Ground state of 26 particles with the Riesz repulsion 1/r² on an oblate spheroid

26 identical classical particles lie on the spheroid ρ² + (z/0.25)² = 1 (ρ is the distance from the z axis). Each of the 325 pairs adds v = 1/r², with r the straight-line distance. Enclose the lowest energy E₀ over all configurations.

Bounds, including the cost of any other n, are rounded outwards (lower ones down, upper ones up). Gaps come from the printed bounds.

The tangent in r² at r = 1.44 gives v ≥ 0.9645 − 0.23257r² (rounded outwards). All points lie in a ball of squared radius 1, so Σ_pairs r² ≤ 676, and E₀ ≥ 156. A regular 26-gon at ρ = 1 has the distances 0.241, 0.479, 0.709, 0.929, 1.136, 1.326, 1.497, 1.646, 1.771, 1.87, 1.942, 1.985, 2. Unrounded, they give v = 17.2, 4.37, 1.99, 1.16, 0.775, 0.569, 0.446, 0.369, 0.319, 0.286, 0.265, 0.254, 0.250, so E₀ ≤ 732.

The best of 600 numerical descents (point group C5v), with its particles grouped by place on the meridian, and with distances and energies from the unrounded positions:
particles | ρ | z | azimuths φ (°) | nearest r | Σv within
1 | 0 | 0.25 | – | 0.58 | 0
5 | 0.578 | 0.204 | 36 108 180 252 324 | 0.498 | 14.97
15 | 1 | −0.01 to 0.003 | 0 24 48 72 96 120 144 168 192 216 240 264 288 312 336 | 0.413 | 140.05
5 | 0.51 | −0.215 | 0 72 144 216 288 | 0.537 | 19.23
Pairs between rows add 14.87 (1 with 2), 14.11 (1 with 3), 10.50 (1 with 4), 100.17 (2 with 3), 48.33 (2 with 4), 92.09 (3 with 4). The total, verified and rounded up, gives E₀ ≤ 454.32.

Let K(x, x′) = Σ_m K_m(s, s′) cos m(φ − φ′), s being the place on the meridian. If each K_m is a positive semidefinite form in a few functions of s, then Σ_ij K, with i = j included, is a sum of squares. Subtracting it and sharing the one-body terms among the pairs gives E₀ ≥ 325 min [v − 2K(x, x′) + W(x) + W(x′)] with W = −K(x, x)/25. With functions adapted to the trial configuration above, a semidefinite program picks K at sampled positions, and the minimum is then bounded rigorously on small cells that cover all positions. Its dual, the relaxed optimum, is a pair distribution that no configuration need have. The table gives its (uncertified) particle count and mean z in zones cut midway between the rows above. Gaps are relative to 26a|v′(a)| = 305, with a = 0.413 the median nearest distance.
functions for m = 0, 1, … | relaxed optimum | lower bound | gap | seconds
4 2 1 1 1 1 | 0.07 at 0.24, 2.81 at 0.23, 20.78 at −0.01, 2.34 at −0.22 | 364.2 | 30% | 3.9
6 3 3 2 1 1 1 1 | 0.98 at 0.24, 2.55 at 0.22, 18.84 at ≈0, 3.63 at −0.23 | 414.7 | 13% | 5.2
8 6 5 4 3 3 1 1 1 1 1 | 0.3 at 0.24, 4.32 at 0.22, 16.81 at ≈0, 4.57 at −0.22 | 443.4 | 3.6% | 5.0
11 9 7 7 6 5 5 3 3 2 2 1 1 1 1 | 0.48 at 0.25, 4.83 at 0.21, 15.37 at ≈0, 5.32 at −0.21 | 453.14 | 0.39% | 20
13 11 11 9 9 8 7 6 5 5 4 3 3 2 2 1 1 1 1 | 0.53 at 0.25, 4.91 at 0.21, 15.18 at ≈0, 5.38 at −0.21 | 453.77 | 0.18% | 34

A harmonic costs nothing on a thin ring where its own sum vanishes. On the trial's largest row, the unrounded angles give Σ_ij cos m(φ − φ′) = 0, 0, 0, 0, 0.01, 0, 0, 0, 0, 0.06, 0, 0, 0, 0 for m = 1 to 14. Most of the best kernel's gap of 0.55 is lost in passing from sampled positions to whole cells.

The number n of particles with |z| < 0.25 cos(3π/32) ≈ 0.239 is 25 in the trial and 25.00 in the best kernel's relaxed optimum. Adding up the table's zones by their means would give 25.47, but the cut runs through a zone. Once n is fixed, pairs with two, one or no particles there can have separate minima. For n = 25 a new kernel gives 300 × 1.39677 + 25 × 1.39742 ≥ 453.96. One more kernel is made for n = 0 to 24 together and one for n = 26 (95 s in all), and each n takes the best bound from any kernel, the earlier ones included:
n | E, at least
0 to 22 | 455.74
23 | 455.05
24 | 454.37
25 | 453.96
26 | 454.61
Every ground state thus has n = 25, and any other n costs at least 0.05 more. In all, 453.96 ≤ E₀ ≤ 454.32, a gap of 0.12% against the tangent's 98%.